An exciton on an ionized acceptor in a cavity of radius 10: a lower bound from the local energy, built term by term

Particles 1 and 2 move with masses 1 and 1 and charges −1 and 1, around a fixed particle 3 of charge −1. The distances of 1 and 2 from 3 are a and b, and from each other u. Throughout, ∇² stands for Σ∇ᵢ²/mᵢ and ∇f·∇g for Σ∇ᵢf·∇ᵢg/mᵢ, summed over the moving particles. A hard wall confines them to a ≤ 10 and b ≤ 10. E is the ground-state energy. In units with ħ = 1, in which the Coulomb energy of unit charges at unit distance is 1,
  H = −∇²/2 + V, with V = 1/a − 1/b − 1/u.
A large variational calculation gives E ≈ −0.455729 (computed). The task is to prove a lower bound without a basis set.

The configurations are |a − b| ≤ u ≤ a + b, with a ≤ 10 and b ≤ 10. The cosines of the triangle's angles at 1, 2 and 3 are c₁ = (a² + u² − b²)/(2au), c₂ = (b² + u² − a²)/(2bu) and c = (a² + b² − u²)/(2ab). The lowest state is unique and has no nodes, so it is a function of a, b and u. With Δ = ∇²,
  |∇a|² = 1, |∇b|² = 1, |∇u|² = 2, ∇a·∇b = 0, ∇a·∇u = c₁, ∇b·∇u = c₂, Δa = 2/a, Δb = 2/b, Δu = 4/u.

The local energy of φ = exp(−S) is
  W = Hφ/φ = V + ΔS/2 − |∇S|²/2.
For any state ψ of this form, integration by parts gives ⟨ψ|H − W|ψ⟩ = ∫|∇ψ − ψ∇φ/φ|²/2 ≥ 0, so E ≥ inf W (Barta's inequality). Here S must be finite inside the region. It may have cusps, but no kink across a surface, which would add a delta function to W. W is concave in the coefficients of S, so optimizing them is a convex problem with one constraint for each configuration, and only a few constraints are active. Adding a multiple of f to S changes W at the rate Δf/2 − ∇S·∇f. It can raise the best bound by at most its coefficient times the sum of these rates, weighted by the active constraints' Lagrange multipliers. Limits are for ε → 0⁺. Where W diverges, the constraint is that its leading coefficient is not negative, and the rates are those of that coefficient. The rates use the printed coefficients. Multipliers and optimized values are only computed. The multipliers add up to 1, apart from those where W diverges, and negligible ones are left out. “Proved” means that W ≥ the bound, with its denominators cleared, was verified rigorously for all configurations by Bernstein subdivision. Proved bounds are rounded down, and the gaps and their percentages come from the bounds and E as printed.

Start with S = αa + βb + γu + δ ln(100 − a²) + η ln(100 − b²), for which
  W = (α + 1)/a + (β − 1)/b + (2γ − 1)/u − γ² − 3δ/(100 − a²) − 2δa²/(100 − a²)² − 3η/(100 − b²) − 2ηb²/(100 − b²)² − (α − 2δa/(100 − a²))²/2 − (β − 2ηb/(100 − b²))²/2 − γc₁(α − 2δa/(100 − a²)) − γc₂(β − 2ηb/(100 − b²)).
With η = 0, δ = −0.5, γ = 0.5, β = 1 and α = −0.1, E ≥ −1.13 is proved, which leaves a gap of 0.67 to the computed E.
At the optimum, the active constraints are:
  (1) a = 8.4, b = 9.49, u = 17.89 (in line on opposite sides of 3): multiplier 0.556
  (2) a = 5.7, b = 9.4, u = 3.7 (in line on the same side of 3): multiplier 0.42
  (3) a = 8.3, b = 9.9, u = 18.2 (in line on opposite sides of 3): multiplier 0.02
  (4) a = 9, b = 9, u = 18 (in line on opposite sides of 3): multiplier 0.004
  (5) a = 5 + ε, b = ε, u = 5 (particle 2 at 3, in line on the same side of 3): εW → β − 1, multiplier 1.4
  (6) a = 5, b = 5, u = ε (particles 1 and 2 together): εW → 2γ − 1, multiplier 0.91
Constraint (1) lies on b = a + ℓ, u = 2a + ℓ for some ℓ, where
  W = (α + 1)/a − 3η/((10 + a + ℓ)(10 − a − ℓ)) − 2η(a + ℓ)²/((10 + a + ℓ)²(10 − a − ℓ)²) − 3δ/(100 − a²) − 2δa²/(100 − a²)² + (2γ − 1)/(2a + ℓ) + (β − 1)/(a + ℓ) − (α + γ − 2δa/(100 − a²))²/2 − (β + γ − 2η(a + ℓ)/((10 + a + ℓ)(10 − a − ℓ)))²/2.

Each new term comes from a scan of simple ones, with constants sized from the variational wave function. Every candidate in turn is added, with all the coefficients roughly optimized, and one is picked by how much of the gap it closes, with a penalty for a long Δf. The other candidates shown are sampled afterwards, favouring those that gain, but leaving out any that beat it or nearly tie. Pairs of the candidates shown are tried too, though some may be skipped. A pair is kept only if it looks clearly better than those tried that include the term picked and have no tiny coefficient. The search also tries dropping a term that it added earlier, or changing any constant in it. These tries are reported only when they are adopted.

Round 1. About 210 candidates are tried for a term ζf, including these:
  f = au/(a + u), Δf = 2(2a⁴ + a³u − ab²u + au³ + u⁴)/(au(a + u)³).
  f = (b − u)²/(20 + b + u)², Δf = 4(b − u)/(b(20 + b + u)²) − 8(b − u)/(u(20 + b + u)²) + 2(3 − 2c₂)/(20 + b + u)² − 4(b − u)²/(b(20 + b + u)³) − 8(b − u)²/(u(20 + b + u)³) + 8(b − u)/(20 + b + u)³ + 6(3 + 2c₂)(b − u)²/(20 + b + u)⁴.
  f = (b − u)²/(2 + b + u)², Δf = 4(b − u)/(b(2 + b + u)²) − 8(b − u)/(u(2 + b + u)²) + 2(3 − 2c₂)/(2 + b + u)² − 4(b − u)²/(b(2 + b + u)³) − 8(b − u)²/(u(2 + b + u)³) + 8(b − u)/(2 + b + u)³ + 6(3 + 2c₂)(b − u)²/(2 + b + u)⁴.
  f = u²/(20 + a + b), Δf = 12/(20 + a + b) − 2u²/(a(20 + a + b)²) − 2u²/(b(20 + a + b)²) − 4u(c₁ + c₂)/(20 + a + b)² + 4u²/(20 + a + b)³.
  f = ln(100 + b² + u²), Δf = 2(900 + 2a² + 5b² + 3u²)/(100 + b² + u²)².
With all the coefficients optimized again:
  f | rates at (1), (2), (3), (4), (5), (6) | weighted sum | best ζ | bound
  au/(a + u) | −0.48, −0.58, −0.47, −0.60, 0, 2 | 1.3 | 0.44 | −1.01
  (b − u)²/(20 + b + u)² | −0.00014, 0.0079, −0.00011, −0.0011, −0.019, −0.038 | −0.058 | no gain (meaning under about 1% of what is left to gain)
  (b − u)²/(2 + b + u)² | 0.0073, 0.079, 0.0066, 0.0070, −0.35, −0.70 | −1.1 | no gain
  u²/(20 + a + b) | −1.5, −0.25, −1.5, −1.6, −0.04, 0 | −1.0 | −0.58 | −0.90
  ln(100 + b² + u²) | −0.20, −0.18, −0.20, −0.21, 0, 0 | −0.19 | −6.3 | −0.62
Keep ln(100 + b² + u²), so that S = αa + βb + γu + δ ln(100 − a²) + η ln(100 − b²) + ζ ln(100 + b² + u²).
With ζ = −6.3, η = 0, δ = −0.7, γ = 0.55, β = 1.14 and α = 0.21, E ≥ −0.624 is proved, which leaves a gap of 0.17.
At the optimum, the active constraints are:
  (1) a = 2.62, b = 0.62, u = 3.24 (in line on opposite sides of 3): multiplier 0.574
  (2) a = 7.7, b = 1.2, u = 6.5 (in line on the same side of 3): multiplier 0.23
  (3) a = 2.99, b = 3.56, u = 0.57 (in line on the same side of 3): multiplier 0.19
  (4) a = 9.47, b = 8.51, u = 0.96 (in line on the same side of 3): multiplier 0.006

Round 2. About 210 candidates are tried for a term κf, including these:
  f = a/(2 + b + u), Δf = 2/(a(2 + b + u)) − 2a/(b(2 + b + u)²) − 4a/(u(2 + b + u)²) − 2c₁/(2 + b + u)² + 2a(3 + 2c₂)/(2 + b + u)³.
  f = (b − u)²/(20 + b + u)³, Δf = 4(b − u)/(b(20 + b + u)³) − 8(b − u)/(u(20 + b + u)³) + 2(3 − 2c₂)/(20 + b + u)³ − 6(b − u)²/(b(20 + b + u)⁴) − 12(b − u)²/(u(20 + b + u)⁴) + 12(b − u)/(20 + b + u)⁴ + 12(3 + 2c₂)(b − u)²/(20 + b + u)⁵.
  f = ln(2 + a), Δf = 2/(a(2 + a)) − 1/(2 + a)².
  f = bu/(b + u), Δf = −2(a²bu − 2b⁴ − b³u − bu³ − u⁴)/(bu(b + u)³).
  f = (b − u)²/(2 + a)², Δf = 4(b − u)/(b(2 + a)²) − 8(b − u)/(u(2 + a)²) + 2(3 − 2c₂)/(2 + a)² − 4(b − u)²/(a(2 + a)³) + 8c₁(b − u)/(2 + a)³ + 6(b − u)²/(2 + a)⁴.
With all the coefficients optimized again:
  f | rates at (1), (2), (3), (4) | weighted sum | best κ | bound
  a/(2 + b + u) | 0.081, −0.092, 0.096, −0.18 | 0.042 | 0.98 | −0.589
  (b − u)²/(20 + b + u)³ | −0.00045, 0.00066, −0.0012, 0.00018 | −0.00033 | −230 | −0.580
  ln(2 + a) | −0.034, −0.039, 0.093, −0.17 | −0.012 | −2.2 | −0.608
  bu/(b + u) | 0.10, −0.27, 1.2, −0.069 | 0.22 | 0.35 | −0.558
  (b − u)²/(2 + a)² | −0.36, 0.19, −0.81, 0.20 | −0.32 | −0.46 | −0.560
Keep bu/(b + u), so that S = αa + βb + γu + δ ln(100 − a²) + η ln(100 − b²) + ζ ln(100 + b² + u²) + κbu/(b + u).
With κ = 0.35, ζ = −3, η = −0.3, δ = −0.7, γ = 0.29, β = 0.806 and α = 0.15, E ≥ −0.561 is proved, which leaves a gap of 0.11.
At the optimum, the active constraints are:
  (1) a = 4.03, b = 0.88, u = 4.2 (95° apart as seen from 3): multiplier 0.87
  (2) a = 3.67, b = 4.5, u = 0.83 (in line on the same side of 3): multiplier 0.12
  (3) a = 9.5, b = 8.2, u = 1.3 (in line on the same side of 3): multiplier 0.008
  (4) a = 9, b = 9, u = 18 (in line on opposite sides of 3): multiplier 0.002
  (5) a = 1.8ε, b = ε, u = 0.8ε (both at 3, in line on the same side of 3): εW → 5α/9 + β + 5γ/2 + 353κ/1458 − 61/36, multiplier 0.032
Constraint (4) lies on b = a, u = 2a, where
  W = (54α + 54β + 54γ + 26κ − 27)/(54a) + 9ζ/(100 + 5a²) − 26ζa²/(100 + 5a²)² − 3(δ + η)/(100 − a²) − 2(δ + η)a²/(100 − a²)² − (α + γ + κ/9 + 4ζa/(100 + 5a²) − 2δa/(100 − a²))²/2 − (β + γ + 5κ/9 + 6ζa/(100 + 5a²) − 2ηa/(100 − a²))²/2.

Round 3. About 210 candidates are tried for a term νf, including these:
  f = (b − u)²/(2 + a)².
  f = bu/(20 + b + u)², Δf = 4b/(u(20 + b + u)²) + 2u/(b(20 + b + u)²) + 2c₂/(20 + b + u)² − 4b(4 + c₂)/(20 + b + u)³ − 4u(2 + c₂)/(20 + b + u)³ + 6bu(3 + 2c₂)/(20 + b + u)⁴.
  f = a/(2 + b + u).
  f = (b − u)²/(20 + a)², Δf = 4(b − u)/(b(20 + a)²) − 8(b − u)/(u(20 + a)²) + 2(3 − 2c₂)/(20 + a)² − 4(b − u)²/(a(20 + a)³) + 8c₁(b − u)/(20 + a)³ + 6(b − u)²/(20 + a)⁴.
  f = a²/(2 + b + u)², Δf = 6/(2 + b + u)² − 4a²/(b(2 + b + u)³) − 8a²/(u(2 + b + u)³) − 8ac₁/(2 + b + u)³ + 6a²(3 + 2c₂)/(2 + b + u)⁴.
  f = ln(100 + a²), Δf = 6/(100 + a²) − 4a²/(100 + a²)².
  f = bu/(2 + b + u)², Δf = 4b/(u(2 + b + u)²) + 2u/(b(2 + b + u)²) + 2c₂/(2 + b + u)² − 4b(4 + c₂)/(2 + b + u)³ − 4u(2 + c₂)/(2 + b + u)³ + 6bu(3 + 2c₂)/(2 + b + u)⁴.
With all the coefficients optimized again:
  f | rates at (1), (2), (3), (4), (5) | weighted sum | best ν | bound
  (b − u)²/(2 + a)² | −0.019, −0.53, 0.21, −0.041, 0 | −0.079 | −0.51 | −0.535
  bu/(20 + b + u)² | 0.000079, 0.0056, −0.0045, −0.0080, 0 | 0.00069 | 14 | −0.551
  a/(2 + b + u) | 0.022, 0.14, −0.14, 0.0069, 0.28 | 0.044 | 0.85 | −0.543
  (b − u)²/(20 + a)² | −0.00016, −0.025, 0.018, −0.014, 0 | −0.0030 | −6.2 | −0.543
  a²/(2 + b + u)² | 0.046, 0.20, −0.23, 0.0053, 0 | 0.062 | 0.52 | −0.543
  ln(100 + a²) | 0.0024, 0.043, −0.19, −0.081, 0 | 0.0056 | 1.3 | −0.555
  bu/(2 + b + u)² | −0.013, 0.029, −0.031, −0.0045, 0 | −0.0081 | −2.5 | −0.548
Keep (b − u)²/(2 + a)², so that S = αa + βb + γu + δ ln(100 − a²) + η ln(100 − b²) + ζ ln(100 + b² + u²) + κbu/(b + u) + ν(b − u)²/(2 + a)².
With ν = −0.5, κ = 0.16, ζ = −2.2, η = −0.1, δ = −0.8, γ = 0.342, β = 0.85 and α = 0.03, E ≥ −0.537 is proved, which leaves a gap of 0.081.
At the optimum, the active constraints are:
  (1) a = 4.07, b = 0.97, u = 4.3 (97° apart as seen from 3): multiplier 0.966
  (2) a = 8.5, b = 9, u = 17.5 (in line on opposite sides of 3): multiplier 0.02
  (3) a = 0.72, b = 0.33, u = 0.39 (in line on the same side of 3): multiplier 0.01
  (4) a = 9.6, b = 8.7, u = 0.9 (in line on the same side of 3): multiplier 0.004
  (5) a = 1.1ε, b = ε, u = 0.1ε (both at 3, in line on the same side of 3): εW → 10α/11 + β + 20γ + 19801κ/1331 − 111/11, multiplier 0.0099

Round 4. About 200 candidates are tried for a term τf, including these:
  f = (a − b)²/(2 + a + b)², Δf = 4(a − b)/(a(2 + a + b)²) − 4(a − b)/(b(2 + a + b)²) + 4/(2 + a + b)² − 4(a − b)²/(a(2 + a + b)³) − 4(a − b)²/(b(2 + a + b)³) + 12(a − b)²/(2 + a + b)⁴.
  f = a²/(20 + a), Δf = 6/(20 + a) − 6a/(20 + a)² + 2a²/(20 + a)³.
  f = b²/(a + u), Δf = 6/(a + u) − 2b²/(a(a + u)²) − 4b²/(u(a + u)²) − 4bc₂/(a + u)² + 2b²(3 + 2c₁)/(a + u)³.
  f = b², Δf = 6.
  f = bu/(2 + b + u)².
With all the coefficients optimized again:
  f | rates at (1), (2), (3), (4), (5) | weighted sum | best τ | bound
  (a − b)²/(2 + a + b)² | 0.066, 0.0042, 0.063, −0.0052, 0 | 0.064 | 0.49 | −0.509
  a²/(20 + a) | 0.026, −0.28, 0.11, −1.3, 0 | 0.015 | 0.97 | −0.523
  b²/(a + u) | 0.12, −0.40, 2.8, 2.3, −7.7 | 0.069 | no gain
  b² | 0.97, −17, 2.6, 0.58, 0 | 0.63 | 0.0042 | −0.533
  bu/(2 + b + u)² | −0.019, −0.0043, 0.11, −0.027, 0 | −0.017 | −1.5 | −0.514
Keep (a − b)²/(2 + a + b)², so that S = αa + βb + γu + δ ln(100 − a²) + η ln(100 − b²) + ζ ln(100 + b² + u²) + κbu/(b + u) + ν(b − u)²/(2 + a)² + τ(a − b)²/(2 + a + b)².
With τ = 0.5, ν = −0.66, κ = 0.14, ζ = −2.2, η = 0, δ = −0.8, γ = 0.36, β = 0.901 and α = −0.03, E ≥ −0.511 is proved, which leaves a gap of 0.055.

So far, S = −0.03a + 0.901b + 0.36u − 0.8 ln(100 − a²) − 2.2 ln(100 + b² + u²) + 0.14bu/(b + u) − 0.66(b − u)²/(2 + a)² + 0.5(a − b)²/(2 + a + b)²
gives E ≥ −0.511. The gap is 8.2% of the first one. Optimized, all the terms give −0.509, and leaving out one that was added earlier would give:
  without ln(100 + b² + u²): −0.74
  without bu/(b + u): −0.532
  without (b − u)²/(2 + a)²: −0.544

The search went further. Those steps are left out, as each gained little or was not proved, but they did lead to a better bound. The best one proved is E ≥ −0.506, which leaves a gap of 0.050, and comes from
  S = −0.007a + 0.893b + 0.342u − 0.8 ln(100 − a²) − 0.7 ln(100 − b²) − 2 ln(100 + b² + u²) + 0.16bu/(b + u) − 0.6(b − u)²/(2 + a)² + 0.5(a − b)²/(2 + a + b)² − 0.002b³.